One biased qubit and two modes with transverse coupling

With Pauli matrices X, Y, Z and untruncated oscillators a and b, in units of a's quantum,
H = 0.25X + Z + a†a + 0.5b†b + 0.6X(a + a†) + 0.6X(b + b†).
Bound the ground energy E from below, by sums of squares and by constraints on the ground state's moments.

Bounds are rounded outwards (lower ones down, upper ones up). Gaps and percentages come from the printed numbers, unless stated otherwise.

H is real. A Ritz state with up to 16 quanta gives E ≤ −1.57122539, which is S ≈ 0.540 below the uncoupled level at −1.031. Dropping the squares A†A with A = 0.6X + a and 0.5A†A with A = 1.2X + b leaves −1.08 + 0.25X + Z, so E ≥ −2.1108, a gap of 1.0 S.

Any other squares A†A may be dropped too, if what remains acts on the qubit alone. Letting A combine a, a†, b, b† and qubit operators of the same symmetry gives −1.6319, closing 89% of that gap. Further terms in A, the best pair first, with the runners-up in brackets:
Zb and Zb†: −1.6042, 94% closed (in their place, the pair with Xb would reach about −1.6080 and that with Za −1.6154).
iYb and iYb†: −1.5812, 98% closed (in their place, the pair with Xa would reach about −1.5939 and that with Xb −1.5979).

Pruned and rounded, such a certificate is H = R + Σ Qᵢⱼvᵢ†vⱼ, with Q positive semidefinite and given by its lower triangle:
v = (X, iY, a, a†, iYb, iYb†, Zb, Zb†),
Q = [0.543; −0.499, 0.785; 0.536, −0.114, 0.981; 0.064, −0.114, 0, 0.019; 0.148, −0.3, −0.045, 0.045, 0.125; −0.148, 0.3, 0.045, −0.045, −0.123, 0.125; −0.148, 0.3, 0.045, −0.045, −0.123, 0.123, 0.125; −0.148, 0.3, 0.045, −0.045, −0.123, 0.123, 0.123, 0.125].
Expanding reproduces H's terms with oscillators, for example:
Xa: 0.536 + 0.064 = 0.6
Xb: 0.3 + 0.3 = 0.6
a†a: 0.981 + 0.019 = 1
b†b: 0.125 + 0.125 + 0.125 + 0.125 = 0.5
b: −0.3 + 0.3 = 0
iYa: 0.114 − 0.114 = 0
iYb: 0.148 − 0.148 = 0
Zb: −0.148 + 0.148 = 0
b²: −0.123 + 0.123 = 0
iYab: −0.045 + 0.045 = 0
What remains is R = −1.597 + 0.004X + 0.002Z, whose lowest eigenvalue gives E ≥ −1.602. This short version closes 94% of the first gap.

Allowing every A that is linear in the oscillators is the same as minimizing ⟨H⟩ over moments of degree 2 with all ⟨A†A⟩ ≥ 0, and gives −1.5736. An eigenstate also has ⟨[H, O]⟩ = 0, which that optimum violates. Of the most violated cases, these four gain most, with shares from unrounded bounds:
[H, Zb] = −0.6iY − 0.5iYb − 0.5Zb − 1.2i(Yab + Ya†b + Yb² + Yb†b) has the mean 0.090. Imposed alone, it closes 30% of what is left.
[H, Xb²] = −1.2b − Xb² + 2iYb² has the mean −0.10. Imposed alone, it closes 19% of what is left.
[H, Za] = −0.6iY − 0.5iYa − Za − 1.2i(Ya² + Ya†a + Yab + Yb†a) has the mean 0.053. Imposed alone, it closes 17% of what is left.
[H, Xab] = −0.6(a + b) − 1.5Xab + 2iYab has the mean −0.053. Imposed alone, it closes 14% of what is left.
A ground state has ⟨O†[H, O]⟩ ≥ 0 as well, since O cannot lower its energy. The cases that limit the fourth moments are
O = a²: ⟨1.2Xa†²a + 2a†²a²⟩ ≤ 0.
O = ab: ⟨0.6(Xa†b†a + Xa†b†b) + 1.5a†b†ab⟩ ≤ 0.
O = b²: ⟨1.2Xb†²b + b†²b²⟩ ≤ 0.

In the table O runs over the products whose commutator fits the degree, and ⟨Oᵢ†[H, Oⱼ]⟩ is a positive matrix.
constraints | moments | lower bound | gap/S | time
degree 2: squares | 32 | −1.5736 | 0.0044 | 10 ms
and [H, O] | 32 | −1.57181 | 0.0011 | 20 ms
and O†[H, O] | 32 | −1.57181 | 0.0011 | 30 ms
degree 4: squares alone | 145 | −1.5736 | 0.0044 | 90 ms
and O†[H, O] for O = a², ab, b² | 145 | −1.57177 | 0.0010 | 80 ms
and [H, O] | 145 | −1.571316 | 1.7e-4 | 90 ms
and O†[H, O] | 145 | −1.57122540* | 1.9e-8 | 0.2 s
*Proved, but the solver was too inaccurate to tell whether these constraints give more.
Squares of degree 4 alone gain nothing, as their quartic terms cannot cancel. The solver's residuals are bounded with the ground state's ‖aᵏψ‖ ≤ 0.6ᵏ and ‖bᵏψ‖ ≤ 1.2ᵏ, which follow from taking those powers for O. Maximizing ⟨H⟩ under the last row's constraints gives E ≤ −1.5712253 with no trial state.

With ⟨H⟩ held below the Ritz bound, the sixth row encloses these moments of the equal mixture of ground states:
moment | first row's optimum (uncertified) | proved
⟨X⟩ | −0.793 | [−0.841, −0.838]
⟨Z⟩ | −0.484 | [−0.4809, −0.4800]
⟨Xa⟩ | −0.478 | [−0.4765, −0.4758]
⟨Xb⟩ | −0.909 | [−0.916, −0.913]
⟨a²⟩ | 0.287 | [0.2855, 0.2859]
⟨a†a⟩ | 0.266 | [0.2668, 0.2675]
⟨b†b⟩ | 1.015 | [1.040, 1.045]